Foreseeing from small pieces where a 2-RDM bound needs help: 8 electrons in 8 orbitals of propargyl alcohol with its C2–C3 bond stretched to 1.70 Å

Propargyl alcohol (C₃H₄O, SMILES C#CCO, with its heavy atoms numbered from the left), with its C2–C3 bond stretched from 1.45 to 1.70 Å. Bond lengths in Å: C1–C2 1.20; C3–H6 1.10. We keep 8 electrons in 8 localized RHF/cc-pVDZ orbitals, and freeze the other 22. Filled in the mean field: 1 = σ(C3–H6), 2 = σ(C2–C3), 3 = π(C1–C2), 4 = π′(C1–C2). Empty: 5 = σ*(C2–C3), 6 = π*(C1–C2), 7 = π*′(C1–C2), 8 = σ*(C3–H6).

H = Σ h_pq E_pq + ½ Σ (pq|rs)(E_pq E_rs − δ_qr E_ps), where E_pq = a_p†a_q + b_p†b_q, and a and b annihilate up and down electrons. Our bounds are for this finite model, defined by these rounded integrals, with h_pq = h_qp, (pq|rs) = (qp|rs) = (rs|pq) and all others zero. Repulsion integrals under 10 were replaced by their mean field. All energies are in millihartree.
h11 = −2963, h22 = −3466, h33 = −2841, h44 = −2836, h55 = −2746, h66 = −2566, h77 = −2579, h88 = −2065, h12 = −129, h13 = −1, h14 = −47, h15 = 123, h17 = 19, h18 = −225, h23 = 6, h24 = −22, h25 = −172, h27 = 22, h28 = −45, h36 = 294, h47 = 297, h48 = 8, h56 = 15, h57 = −1, h58 = 67, h67 = −1, h68 = 8, h78 = 50
(11|11) = 709, (11|22) = 376, (11|33) = 201, (11|44) = 201, (11|55) = 429, (11|66) = 210, (11|77) = 215, (11|88) = 636, (22|22) = 646, (22|33) = 359, (22|44) = 356, (22|55) = 597, (22|66) = 394, (22|77) = 398, (22|88) = 375, (33|33) = 477, (33|44) = 439, (33|55) = 334, (33|66) = 484, (33|77) = 449, (33|88) = 198, (44|44) = 480, (44|55) = 331, (44|66) = 450, (44|77) = 485, (44|88) = 199, (55|55) = 617, (55|66) = 365, (55|77) = 369, (55|88) = 431, (66|66) = 521, (66|77) = 480, (66|88) = 207, (77|77) = 520, (77|88) = 212, (88|88) = 625
(12|12) = 14, (15|15) = 23, (18|18) = 154, (23|23) = 18, (24|24) = 17, (25|25) = 154, (26|26) = 31, (27|27) = 31, (28|28) = 14, (34|34) = 20, (35|35) = 11, (36|36) = 134, (37|37) = 14, (45|45) = 11, (46|46) = 14, (47|47) = 134, (56|56) = 22, (57|57) = 23, (58|58) = 24, (67|67) = 21
(11|12) = 10, (11|17) = 32, (11|24) = 11, (11|25) = −95, (11|27) = −11, (11|28) = 28, (11|36) = −42, (11|47) = −44, (11|48) = 11, (11|58) = −10, (22|12) = 22, (22|14) = 11, (22|15) = −32, (22|18) = 79, (22|25) = 31, (22|36) = −116, (22|47) = −115, (22|58) = −13, (33|15) = −15, (33|17) = −12, (33|18) = 20, (33|25) = 86, (33|48) = −10, (44|15) = −15, (44|17) = −14, (44|18) = 19, (44|25) = 85, (44|48) = −12, (55|12) = 17, (55|15) = −23, (55|18) = 105, (55|25) = −21, (55|36) = −104, (55|47) = −104, (55|78) = 12, (66|15) = −17, (66|17) = −13, (66|18) = 23, (66|25) = 101, (66|48) = −10, (77|15) = −17, (77|17) = −15, (77|18) = 23, (77|25) = 101, (77|48) = −11, (88|17) = 28, (88|25) = −99, (88|28) = 22, (88|36) = −41, (88|47) = −43, (88|48) = 12
(12|15) = −16, (12|18) = 12, (12|28) = 10, (12|58) = −13, (15|28) = −12, (15|58) = 20, (17|25) = −13, (18|25) = −41, (18|78) = 11, (23|26) = −22, (23|35) = 13, (23|56) = −18, (24|27) = −22, (24|45) = 13, (24|57) = −18, (25|36) = −39, (25|47) = −39, (26|35) = −16, (26|56) = 25, (27|45) = −16, (27|57) = 25, (28|58) = −16, (34|67) = 18, (35|56) = −15, (36|47) = 107, (37|46) = 14, (45|57) = −15

We want to raise a lower bound on the energy E of the lowest singlet. In a large molecule, trying every condition would be too slow. Can small pieces of it, as in the method of increments, tell us which to add? The variational 2-RDM (two-electron reduced density matrix) lower bound, or bootstrap, is a semidefinite program. Its unknowns are the one- and two-body moments (expectation values), and it minimizes ⟨H⟩ under conditions that the true state meets. The moments that it finds, the minimizer, need not be those of any state. They can be taken real, and averaged over spin rotations. We start with the sum rules ⟨N⟩ = 8, ⟨E_pq N⟩ = 8⟨E_pq⟩ and ⟨S²⟩ = 0, and with ⟨O†O⟩ ≥ 0 for every O that removes two electrons (the P condition), adds two (Q) or moves one (G). At each step we try several further conditions, and keep the cheapest that gains at least two thirds as much as the best.

For orbital 1, say, n1 = E11, m1 = 2 − n1, S1 is its spin, and z1, s1 and d1 project on zero, single and double occupation. A configuration lists the number of electrons in each orbital. The upper bound comes from a truncated configuration-interaction (CI) trial state, here CI with a fixed number of electrons in each group of orbitals (2 in {1,8}, 2 in {2,5}, 2 in {3,6}, 2 in {4,7}), at −14412.143. Its main configurations, with their weights rounded down, are 22220000 92.1%, 22110110 1.9%, 22020200 1.5%, 22200020 1.5%, 20222000 1.0%, 02220002 0.73%. We build several such states with the help of full CI, which is affordable here, and pick one with a small error. Full CI also guides the search, by showing how much is left to gain. Numbers are computed in floating point unless they are called proved. Proved bounds are rounded outwards. Unproved energies and gains can be off by 1 in their last digit, as we round them so that they add up. Working uses the printed numbers, an expectation value given without working uses the unrounded moments, and a 0 may be a small number rounded.

We group each empty orbital with the filled one with which it has the largest exchange integral (pq|pq), which gives {1,8}, {2,5}, {3,6} and {4,7}. A piece is a few of these groups, with the other orbitals frozen at their mean-field occupations. P, Q and G are exact for two electrons or two holes, so the error starts with pairs of groups. We compare them with the lowest singlet of each such piece that has two to four empty orbitals.
piece | filled orbitals | largest integral that excites both | gap
{1,2,5,8} | σ(C3–H6) and σ(C2–C3) | (18|25) = −41 | 1.057
{1,3,6,8} | σ(C3–H6) and π(C1–C2) | none | 0.001
{1,4,7,8} | σ(C3–H6) and π′(C1–C2) | none | 0.026
{2,3,5,6} | σ(C2–C3) and π(C1–C2) | (25|36) = −39 | 2.083
{2,4,5,7} | σ(C2–C3) and π′(C1–C2) | (25|47) = −39 | 2.084
{3,4,6,7} | π(C1–C2) and π′(C1–C2) | (36|47) = 107 | 1.925
If these errors simply added, the whole bound's would be 7.176.

Step 1. P, Q and G give −14424.692, which leaves a gap of 12.549. We show a few of the moments, rounded, in units of 10⁻⁴. We mostly pick ones that differ a lot from the trial state's, or that a test below depends on.
moment | meaning | trial state | minimizer
z2 | σ(C2–C3) empty | 111 | 171
m1n5 | holes in σ(C3–H6) times electrons in σ*(C2–C3) | 19 | 136
m1n8 | holes in σ(C3–H6) times electrons in σ*(C3–H6) | 331 | 387
m2m4 | holes in σ(C2–C3) times holes in π′(C1–C2) | 42 | 338
m2n7 | holes in σ(C2–C3) times electrons in π*′(C1–C2) | 42 | 362
S2·S7 | spin correlation of σ(C2–C3) and π*′(C1–C2) | 2 | 29
E63E74 | electrons from π(C1–C2) to π*(C1–C2) and from π′(C1–C2) to π*′(C1–C2) | −2679 | −3090
Against the trial state, the minimizer changes the terms of H that move no electrons by +16.41. Among the others, it saves most on moving two electrons from π(C1–C2) and π′(C1–C2) to π*(C1–C2) and π*′(C1–C2) (−8.50), then a pair from σ(C2–C3) to σ*(C2–C3) (−4.32).
With K = n5 + n6 + n7 + n8 electrons excited, ⟨K(K − 1)⟩/⟨K⟩ would be 1 for double excitations alone. It is 1.14 in the trial state and 2.04 in the minimizer, whose excitations come in larger bunches.

To find the numbered tests, we scan thousands of simple inequalities at the minimizer, and pick a few that it breaks, favouring short ones with a large estimated gain.

(1) The spin of π*′(C1–C2) can couple to σ(C2–C3) only while that holds one electron, and S2·S7 is −¾ in a singlet and ¼ in a triplet. So S2·S7 ≤ ¼ s2.
⟨¼ s2 − S2·S7⟩ = ¼(22) − 29 = −23.5, which is impossible. The trial state gives 14.3.

(2) An odd number of electrons in σ(C3–H6), σ*(C2–C3) and σ*(C3–H6) leaves a net spin. With Y = m1 − n5 − n8 + 1 and T = S1 − S5 − S8, Y + 2Tz is odd, so its square is at least 1, and averaging over rotations gives 3Y² + 4T² ≥ 3.
⟨Y²⟩ = ⟨1 + 3 m1 − n5 − n8 + 2 z1 + 2 d5 + 2 d8 − 2 m1n5 − 2 m1n8 + 2 n5n8⟩ = 10000 + 3(204) − 365 − 202 + 2(96) + 2(166) + 2(93) − 2(136) − 2(387) + 2(92) = 9893
⟨T²⟩ = ⟨¾ s1 + ¾ s5 + ¾ s8 − 2 S1·S5 − 2 S1·S8 + 2 S5·S8⟩ = ¾(12) + ¾(34) + ¾(16) − 2(9) − 2(−7) + 2(−14) = 14.5
⟨3Y² + 4T² − 3⟩ = 3(9893) + 4(14.5) − 30000 = −263, which is impossible. The trial state gives 51.

Erdahl's T1 condition is ⟨O†O + OO†⟩ ≥ 0 for any sum O of products of three annihilators. The three-body terms cancel. T2 is like T1, but for products of a creator followed by two annihilators. Braces limit O to some orbitals. Doublet or quartet limits O to that spin. We can ask that a few orbitals have a positive reduced density matrix, with only the electron numbers and spins that the other orbitals can complete. Its higher moments are new unknowns, shared with any other condition on those orbitals.
A condition's cost is its number of Lagrange multipliers: one for an equation or inequality, and r(r + 1)/2 for each spin block with r rows, which makes 6304 for P, Q and G. Its gain is the rise in the bound when we add it and solve again. Its gain in its piece is defined in the same way, for the piece made of its own orbitals, with the conditions kept so far that lie there.
condition | cost | gain in its piece | gain
T1 on {1,2,5,8} | 220 | 1.009 | 0.915
T1 on {3,4,6,7} | 220 | 0.537 | 0.515
quartet T2 on {1,4,7,8} | 300 | 0.023 | 0.224
quartet T2 on {2,4,5,7} | 300 | 2.017 | 1.602
density matrix of {1,3,6,8} | 945 | 0.001 | 0.091
density matrix of {2,3,5,6} | 945 | 2.083 | 2.140
We keep quartet T2 on {2,4,5,7}, and the gap falls to 10.947.

Step 2.
moment | meaning | trial state | minimizer
d8 | σ*(C3–H6) doubly occupied | 79 | 93
m1n5 | holes in σ(C3–H6) times electrons in σ*(C2–C3) | 19 | 135
m2m3 | holes in σ(C2–C3) times holes in π(C1–C2) | 42 | 295
m2n6 | holes in σ(C2–C3) times electrons in π*(C1–C2) | 42 | 318
E63E74 | electrons from π(C1–C2) to π*(C1–C2) and from π′(C1–C2) to π*′(C1–C2) | −2679 | −3033
⟨K(K − 1)⟩/⟨K⟩ is 1.97, against 1.14 in the trial state.

The negative eigenvalues of the whole T1 matrix, over spin orbitals, add up to −2420 in those units, with most weight on products of the orbitals 256 (6%), 158 (6%), 347 (4%) and 257 (4%). Those of T2 add up to −11900, led by 3†25 (2%), 2†25 (2%), 6†36 (2%) and 5†25 (2%).

(3) An odd number of electrons in σ(C3–H6), σ*(C2–C3) and σ*(C3–H6) leaves a net spin. With Y = m1 − n5 − n8 + 1 and T = S1 + S5 + S8, Y + 2Tz is odd, so 3Y² + 4T² ≥ 3.
⟨Y²⟩ = ⟨1 + 3 m1 − n5 − n8 + 2 z1 + 2 d5 + 2 d8 − 2 m1n5 − 2 m1n8 + 2 n5n8⟩ = 10000 + 3(204) − 356 − 203 + 2(96) + 2(143) + 2(93) − 2(135) − 2(387) + 2(87) = 9847
⟨T²⟩ = ⟨¾ s1 + ¾ s5 + ¾ s8 + 2 S1·S5 + 2 S1·S8 + 2 S5·S8⟩ = ¾(12) + ¾(70) + ¾(18) + 2(8) + 2(−5) + 2(−20) = 41
⟨3Y² + 4T² − 3⟩ = 3(9847) + 4(41) − 30000 = −295, which is impossible. The trial state gives 0.3.

(4) W = 2 S5·S8 + S4·S8 vanishes unless σ*(C3–H6) has an unpaired electron. If only orbital 5 has one too, W ≥ −3/2, and if only 4 has, W ≥ −¾. If both have, W is ¾ in the quartet and −¾ ± ½√3 in the doublets. So, rounding down, W ≥ −(13/8) s8.
⟨(13/8) s8 + 2 S5·S8 + S4·S8⟩ = (13/8)(18) + 2(−20) + (−19) = −29.75, which is impossible. The trial state gives 8.2.

T2′ extends T2 by letting each of its two squares add its own single annihilators, on any of the same orbitals, to O.
condition | cost | gain in its piece | gain
quartet T2 on {1,2,5,8} | 300 | 1.009 | 0.636
quartet T2 on {1,3,6,8} | 300 | 0.000 | 0.020
density matrix of {1,4,7,8} | 945 | 0.026 | 0.363
density matrix of {2,3,5,6} | 945 | 2.083 | 1.419
T1 on {1,2,3,5,6,8} | 2695 | 3.371 | 2.276
T2′ on {2,3,5,6} | 2928 | 2.077 | 1.268
T2′ on {3,4,6,7} | 2928 | 1.378 | 0.423
We keep T1 on {1,2,3,5,6,8}, and the gap falls to 8.671.

Step 3.
moment | meaning | trial state | minimizer
m1m4 | holes in σ(C3–H6) times holes in π′(C1–C2) | 10 | 239
m2m4 | holes in σ(C2–C3) times holes in π′(C1–C2) | 42 | 173
m2n5 | holes in σ(C2–C3) times electrons in σ*(C2–C3) | 506 | 594
m4n8 | holes in π′(C1–C2) times electrons in σ*(C3–H6) | 10 | 258
E63E74 | electrons from π(C1–C2) to π*(C1–C2) and from π′(C1–C2) to π*′(C1–C2) | −2679 | −2989
⟨K(K − 1)⟩/⟨K⟩ is 1.72, against 1.14 in the trial state.

(5) This tests the amplitude for moving two electrons from π′(C1–C2) and σ*(C2–C3) to σ(C2–C3) and π*′(C1–C2) with the T2′ operators u = E42a5, v = E75a5 and w = m1a5, writing (u,v) for ⟨u†v + vu†⟩.
(u,u) = ⟨m2 − ½ m2m4 − ½ m2n5 + ½ m4n5 − 2 S2·S4⟩ = 346 − ½(173) − ½(594) + ½(144) − 2(−10) = 54.5
(v,v) = ⟨½ n7 + d5 − ½ n5n7⟩ = ½(664) + 130 − ½(164) = 380
(w,w) = ⟨m1 + 2 z1⟩ = 200 + 2(90) = 380
(u,v) = ⟨½ E24E75⟩ = ½(316) = 158
(u,w) = ⟨E42m1⟩ = 99
(v,w) = ⟨½ E75m1⟩ = ½(16) = 8
For O = 5u − 2v − w, (O,O) = 25(54.5) + 4(380) + 380 − 20(158) − 10(99) + 4(8) = −855.5, which is impossible. The trial state gives 705.

From here on, if no candidate gains much, we also try T2′ on one or two pieces of three groups, which we pick by an estimate on the whole molecule.
condition | cost | gain in its piece | gain
T1 on {1,2,5,8} | 220 | 1.009 | 0.000
T1 on {1,4,7,8} | 220 | 0.023 | 0.108
T1 on {2,3,5,6} | 220 | 2.017 | 0.000
quartet T2 on {1,3,6,8} | 300 | 0.000 | 0.000
quartet T2 on {3,4,6,7} | 300 | 0.537 | 0.155
density matrix of {2,3,5,6} | 945 | 2.083 | 0.328
density matrix of {2,4,5,7} | 945 | 0.067 | 1.100
quartet T2 on {1,2,3,5,6,8} | 4095 | 0.042 | 0.328
quartet T2 on {2,3,4,5,6,7} | 4095 | 2.712 | 1.728
We keep quartet T2 on {2,3,4,5,6,7}, and the gap falls to 6.943.

Step 4.
moment | meaning | trial state | minimizer
m1m4 | holes in σ(C3–H6) times holes in π′(C1–C2) | 10 | 274
m4n8 | holes in π′(C1–C2) times electrons in σ*(C3–H6) | 10 | 280
E72² | a pair from σ(C2–C3) to π*′(C1–C2) | 0 | −578
E74² | a pair from π′(C1–C2) to π*′(C1–C2) | −2576 | −2610
E63E74 | electrons from π(C1–C2) to π*(C1–C2) and from π′(C1–C2) to π*′(C1–C2) | −2679 | −2973
Against the trial state, the minimizer changes the terms of H that move no electrons by +11.22. Among the others, it saves most on moving two electrons from π(C1–C2) and π′(C1–C2) to π*(C1–C2) and π*′(C1–C2) (−6.11).
⟨K(K − 1)⟩/⟨K⟩ is 1.72, against 1.14 in the trial state.

The negative eigenvalues of T1 add up to −1344, led by 348 (9%), 448 (6%), 248 (6%) and 128 (5%). Those of T2 add up to −6633, led by 7†48 (4%), 4†17 (4%), 6†48 (3%) and 4†16 (2%).

(6) This tests the amplitude for moving a pair from π′(C1–C2) to π*′(C1–C2) with the T2 operators u = E14a4 and v = E17a7.
(u,u) = ⟨½ m1 + z4 − ½ m1m4⟩ = ½(201) + 184 − ½(274) = 147.5
(v,v) = ⟨1 − ½ m1 − n7 + d7 + ½ m1n7⟩ = 10000 − ½(201) − 652 + 191 + ½(251) = 9564
(u,v) = ⟨½ E74²⟩ = ½(−2610) = −1305
For O = 7u + v, (O,O) = 49(147.5) + 9564 + 14(−1305) = −1478.5, which is impossible. The trial state gives 4126.

condition | cost | gain in its piece | gain
T1 on {1,3,6,8} | 220 | 0.000 | 0.000
T1 on {2,3,5,6} | 220 | 2.017 | 0.000
quartet T2 on {1,2,5,8} | 300 | 1.009 | 0.012
density matrix of {2,4,5,7} | 945 | 0.067 | 0.228
T1 on {1,3,4,6,7,8} | 2695 | 0.584 | 0.178
T2′ on {1,4,7,8} | 2928 | 0.026 | 0.179
T2′ on {3,4,6,7} | 2928 | 1.378 | 0.006
quartet T2 on {1,2,4,5,7,8} | 4095 | 1.745 | 0.502
T2′ on {2,3,4,5,6,7} | 30201 | 1.942 | 1.539
We keep T2′ on {2,3,4,5,6,7}, and the gap falls to 5.404.

Step 5.
moment | meaning | trial state | minimizer
m1m4 | holes in σ(C3–H6) times holes in π′(C1–C2) | 10 | 257
m1n7 | holes in σ(C3–H6) times electrons in π*′(C1–C2) | 10 | 234
m4n8 | holes in π′(C1–C2) times electrons in σ*(C3–H6) | 10 | 264
E63E74 | electrons from π(C1–C2) to π*(C1–C2) and from π′(C1–C2) to π*′(C1–C2) | −2679 | −2807
E71E52 | electrons from σ(C3–H6) to π*′(C1–C2) and from σ(C2–C3) to σ*(C2–C3) | 0 | 550
⟨K(K − 1)⟩/⟨K⟩ is 1.65, against 1.14 in the trial state.

condition | cost | gain in its piece | gain
T1 on {1,2,5,8} | 220 | 1.009 | 0.000
quartet T2 on {1,3,6,8} | 300 | 0.000 | 0.000
T1 on {1,2,4,5,7,8} | 2695 | 1.854 | 0.735
T1 on {2,3,4,5,6,7} | 2695 | 0.000 | 0.000
T2′ on {1,4,7,8} | 2928 | 0.026 | 0.225
T2′ on {2,3,5,6} | 2928 | 2.077 | 0.000
T2′ on {3,4,6,7} | 2928 | 1.378 | 0.000
quartet T2 on {1,2,3,5,6,8} | 4095 | 0.042 | 0.049
quartet T2 on {1,2,4,5,7,8} | 4095 | 1.745 | 0.528
T2′ on {1,3,4,6,7,8} | 30201 | 1.458 | 0.461
We keep T1 on {1,2,4,5,7,8}, and the gap falls to 4.669.

Step 6.
moment | meaning | trial state | minimizer
m1n7 | holes in σ(C3–H6) times electrons in π*′(C1–C2) | 10 | 174
m4n8 | holes in π′(C1–C2) times electrons in σ*(C3–H6) | 10 | 165
n7n8 | electrons in π*′(C1–C2) times electrons in σ*(C3–H6) | 10 | 171
E62² | a pair from σ(C2–C3) to π*(C1–C2) | 0 | −356
E63E74 | electrons from π(C1–C2) to π*(C1–C2) and from π′(C1–C2) to π*′(C1–C2) | −2679 | −2806
⟨K(K − 1)⟩/⟨K⟩ is 1.52, against 1.14 in the trial state.

The negative eigenvalues of T1 add up to −514, led by 138 (17%), 467 (13%), 148 (5%) and 367 (4%). Those of T2 add up to −2858, led by 6†18 (3%), 3†47 (3%), 8†18 (3%) and 6†36 (2%).

condition | cost | gain in its piece | gain
T1 on {1,3,6,8} | 220 | 0.000 | 0.000
density matrix of {2,3,5,6} | 945 | 2.083 | 0.001
density matrix of {2,4,5,7} | 945 | 0.067 | 0.000
density matrix of {3,4,6,7} | 945 | 1.925 | 0.033
T2′ on {1,2,5,8} | 2928 | 1.055 | 0.082
T2′ on {1,4,7,8} | 2928 | 0.026 | 0.010
quartet T2 on {1,2,4,5,7,8} | 4095 | 0.089 | 0.078
quartet T2 on {1,3,4,6,7,8} | 4095 | 0.583 | 0.025
T2′ on {1,2,4,5,7,8} | 30201 | 0.633 | 0.763
T2′ on {1,3,4,6,7,8} | 30201 | 1.458 | 0.184
The last addition has cut the gain of T2′ on {1,4,7,8} from 0.225 to 0.010. We keep T2′ on {1,2,4,5,7,8}, and the gap falls to 3.906.

At three of the six steps, a condition with the largest gain in its piece also gained most in the whole. These six additions cost 70187. Leaving out each addition in turn would lose 0.000, 0.011, 0.000, 1.383, 0.003 and 0.763. So quartet T2 on {2,3,4,5,6,7}, for one, could now be dropped. For comparison, P, Q and G would leave 5.556 with all of T1 at a cost of 15792, or 3.055 with all of T2′ at a cost of 164856.

For the conditions that we kept, the Lagrange multipliers write H as a constant plus terms with nonnegative expectation values (a sum-of-squares certificate, too long to print). Rounding them and the trial state, checking in exact arithmetic and rounding the result outwards proves −14416.049 ≤ E ≤ −14412.142.
Evaluating the certificate in the trial state shows where the remaining gap is, rounded so as to add up: 0.108 in P, 0.185 in Q, 0.981 in G, 0.049 in T1 on {1,2,3,5,6,8}, 1.611 in T2′ on {2,3,4,5,6,7}, 0.046 in T1 on {1,2,4,5,7,8} and 0.926 in T2′ on {1,2,4,5,7,8}. The other conditions have under 0.001 each. Full CI gives −14414.502, so 2.359 of the gap is the trial state's own error.